Dicke model of 2 + 4 qubits

Qubits with Pauli matrices X, Y, Z form groups of N = 2 and 4, and Σₛ sums over group s. They couple to an untruncated mode through q = a + a† and yₛ = ΣₛXᵢ/√Nₛ. In units of a's quantum,
H = a†a + 0.125Σ₁Zᵢ + 2Σ₂Zᵢ + 0.2qy₁ + 0.3qy₂.
Enclose the ground energy E over all spin sectors, and ⟨q²⟩.

Bounds and percentage ranges are rounded outwards (lower ends down, upper ends up), and product states' energies are rounded up. Gaps and percentage errors come from the printed numbers.

With |A|² = A†A, a†a = |a − a†|²/4 + q²/4 − 1/2, so the commuting coordinates x = (q, y₁, y₂) have the potential xᵀKx/4, with K = [1, 0.4, 0.6; 0.4, 0, 0; 0.6, 0, 0]. The qubits' splittings are Δ = 0.25, 4. If each group were an oscillator (Holstein–Primakoff), the squared frequencies would be the eigenvalues of diag(1, 0.25, 4)(K + diag(0, 0.25, 4)), so z³ − 17.0625z² + 15.5825z − 0.27 = 0 and z ≈ 0.0177, 0.949, 16.1. The unrounded roots estimate E as (Σ√z − 5.25)/2 − 8.25 ≈ −8.31539. A product state with ⟨X⟩ = 0, 0, and each mode in its best Gaussian state, gives E ≤ −8.25000. Ritz's method on 465 permutation-symmetric states about it gives E ≤ −8.30705, a gain of C ≈ 0.0571.

From below, subtract |A|²/4 for one operator A on each mode and each qubit, as if the ground state were a Gaussian in x.
For a: A = (a − a†) + 0.956q + 0.347y₁ + 0.122y₂. Its commutator leaves (0.956 − 1)/2 = −0.022.
For a qubit of group 1: A = −icY + 0.572(X − y₁/√2) + (0.161q + 0.453y₁ − 0.005y₂)/√2. Its own X has the weight 0.572 + (0.453 − 0.572)/2 = 0.5125, so c = 0.25/0.5125 ≈ 0.48780 makes the commutator supply 0.125Z. In the sum over the group, Σ(X − y/√N)² = N − y² and its cross terms cancel, so the group costs 2(c² + 0.572²)/4 ≤ 0.28257.
For a qubit of group 2: A = −icY + 2.004(X − y₂/√4) + (0.242q − 0.02y₁ + 2y₂)/√4. Its own X has the weight 2.004 + (2 − 2.004)/4 = 2.003, so c = 4/2.003 ≈ 1.997004, and the cost is 4(c² + 2.004²)/4 ≤ 8.00405.
Let W's rows be the linear forms in x that end each A. What is left of K is
K + diag(0, 0.572², 2.004²) − WᵀW = [0.001579, 0.000175, 0.000173; 0.000175, 0.001166, −0.000069; 0.000173, −0.000069, 0.001107].
That is positive semidefinite, with the nonzero pivots 0.0016, 0.0011, 0.0011, so E ≥ −0.022 − 0.28257 − 8.00405 = −8.30862.

With more digits, and with parts of W left out:
restriction | lower bound | gap/C | time
no x in the mode's A (adiabatic) | −8.751 | 7.8 | 10 ms
W diagonal | −8.873 | 9.9 | 10 ms
no q in the qubits' A | −8.390 | 1.5 | 9 ms
no y in the mode's A | −8.421 | 2.0 | 10 ms
no restriction | −8.30756 | 0.0089 | 10 ms
The oscillator estimate is too low by 13% to 15% of C.

Re-optimized squares give H + 0.01q² ≥ −8.29552 and H − 0.01q² ≥ −8.32. Subtracting E ≤ −8.30705 and dividing shows 1.153 ≤ ⟨q²⟩ ≤ 1.295 in the ground state, where a's vacuum has 1.

With one thing changed, and C taken afresh in each row:
change | product state's ⟨X⟩ | its energy | oscillator estimate | E | gap/C
mode–qubit couplings × 0.25 | 0, 0 | −8.2500000 | −8.2531609 | [−8.2531503, −8.2531489] | 4.4e-4
× 0.5 | 0, 0 | −8.250000 | −8.263118 | [−8.262910, −8.262893] | 0.0013
× 0.75 | 0, 0 | −8.25000 | −8.28175 | [−8.28032, −8.28021] | 0.0036
× 1.5 | 0.832, 0.099 | −8.2948 | unstable | [−8.4121, −8.4063] | 0.052
× 2 | 0.967, 0.244 | −8.527 | unstable | [−8.661, −8.635] | 0.24
each N × 4 | 0, 0 | −33.00000 | −33.06539 | [−33.06251, −33.06209] | 0.0068
each N × 20 | 0, 0 | −165.00000 | −165.06539 | [−165.06471, −165.06455] | 0.0025